Bosons with frustrated hopping on the breathing pyrochlore lattice at filling 1/4

Each site of the infinite breathing pyrochlore lattice (up and down tetrahedra share corners) holds any number of bosons, n = b†b. A site has 3 up bonds and 3 down bonds.
H = Σ_up K_ij + ½ Σ_down K_ij + Σ u_i, with K_ij = b_i†b_j + h.c. and u = 10n(n − 1).
Bound e, the lowest energy per site at mean density ⟨n⟩ = 1/4.

Bounds and percentage ranges are rounded outwards (lower ends down, upper ends up). Gaps and other percentages come from the printed numbers.

Anderson's bound writes H as a sum of overlapping cluster Hamiltonians h, each at least its lowest level. A chemical potential handles the density: replacing u by v = u + 4.5n shifts e by 1.125. Each h conserves N = Σ n, so small N can be diagonalized (levels at or near the minimum are rounded down, to certified floors). For the tail of large N, h is bounded by a sum of one-site floors, since ±K_ij ≤ n_i + n_j.
An up bond has h = K₁₂ + (2/9)(v₁ + v₂). On |0, 2⟩, |1, 1⟩, |2, 0⟩ it is [58/9, √2, 0; √2, 2, √2; 0, √2, 58/9]. For N = 0…2 the lowest levels are 0, −0.0001, 1.233. For whole n the floor is (20/9)n² − (20/9)n ≥ 0 on each end, so h ≥ 0 for all N.
A down bond has 1/2 times the h of an up bond.
So e ≥ −1.125 + 3/2 × (−0.0001) + 3/2 × (−0.0001) ≥ −1.126.

For the star of bonds around a site, let h be 0.52u + 1.76n at the centre, plus the mean of 0.3u + 1.13n + 1.5K over its 3 up neighbours, plus the mean of 0.18u + 0.53n + 0.75K over its 3 down neighbours. For N = 0…7 the lowest levels are 0, −0.1667, −0.1674, −0.07, 0.116, 0.412, 0.879, 1.783. For whole n the floor is 5.2n² − 5.69n ≥ n − 1.49 on the centre, n² − (337/300)n ≥ n − 337/300 on each of 3 tips and 0.6n² − (101/150)n ≥ n − 161/150 on each of 3 tips, so h ≥ N − 8.08, which is at least −0.08 from N = 8 on. The stars add up to H with u replaced by u + 3.42n, so e ≥ −0.855 − 0.1674 ≥ −1.023.

Trial states bound e from above. The best Gutzwiller product of one-site states that was found has probabilities P(0), P(1), … ≈ 0.751, 0.249, <0.001, … with |⟨b⟩| = 0.45; its phases are optimized over a 4-site cell. From its unrounded amplitudes, on-site energy 0.009 and hopping −0.3 give e ≤ −0.291. Products of clusters of 2 sites, holding 1/3 of the up bonds, give −0.323. Those of 3 sites, holding 1/2 of the up bonds and 1/6 of the down bonds, give −0.320. Those of 4 sites, holding all the up bonds, give −0.330.

In the table, a cluster's bonds first have equal weights within a class, each with its share of its ends. Then each u, n and bond gets its own weight. The chemical potential is optimized for every entry. Sectors up to the listed N are certified one by one. A star's rim is the bonds among its tips. A 4-clique is four mutually bonded sites. An asterisk means that the tail's floor is reached, so a higher N could do better. Gaps from the reweighted bounds to −0.330 are relative to T = 0.334, the size of the hopping energy in the cluster product.
clusters | sites | N ≤ | states in the largest sector | e ≥ (equal) | e ≥ (reweighted) | gap | seconds
bonds | 2, 2 | 24 | 25 | −1.126 | −1.126 | 238% | 0.5
pairs of adjacent bonds of one class | 3, 3 | 4 | 15 | −1.126 | −1.126 | 238% | 0.2
triangles | 3, 3 | 4 | 15 | −0.563 | −0.563 | 70% | 0.09
4-cliques | 4, 4 | 5 | 56 | −0.376 | −0.376 | 14% | 0.1
stars | 7 | 7 | 1716 | −1.023 | −1.023 | 207% | 5
stars with their rims | 7 | 7 | 1716 | −0.741* | −0.501* | 51% | 3

For the 4-cliques, leaving the weights of n or of u unoptimized gives −0.376 or −0.376. With all weights free, also making equivalent sites agree on every P(n) up to n = 4 adds nothing visible. Thus −0.376 ≤ e ≤ −0.330, and the Gutzwiller bound is too high by 11% to 26% of T.

With the hopping scaled by s, using reweighted 4-cliques:
s | e ≥ | Gutzwiller e ≤ | its largest |⟨b⟩|
1/4 | −0.094 | −0.070 | 0.44
1/2 | −0.188 | −0.143 | 0.44
3/4 | −0.282 | −0.216 | 0.44
5/4 | −0.469 | −0.366 | 0.45
3/2 | −0.563 | −0.443 | 0.45
2 | −0.751 | −0.599 | 0.46
As e is concave in s, the true hopping energy at s = 1 is at least (−0.751 + 0.33)/1 = −0.421 and at most (−0.33 + 0.094)/0.75 < −0.314.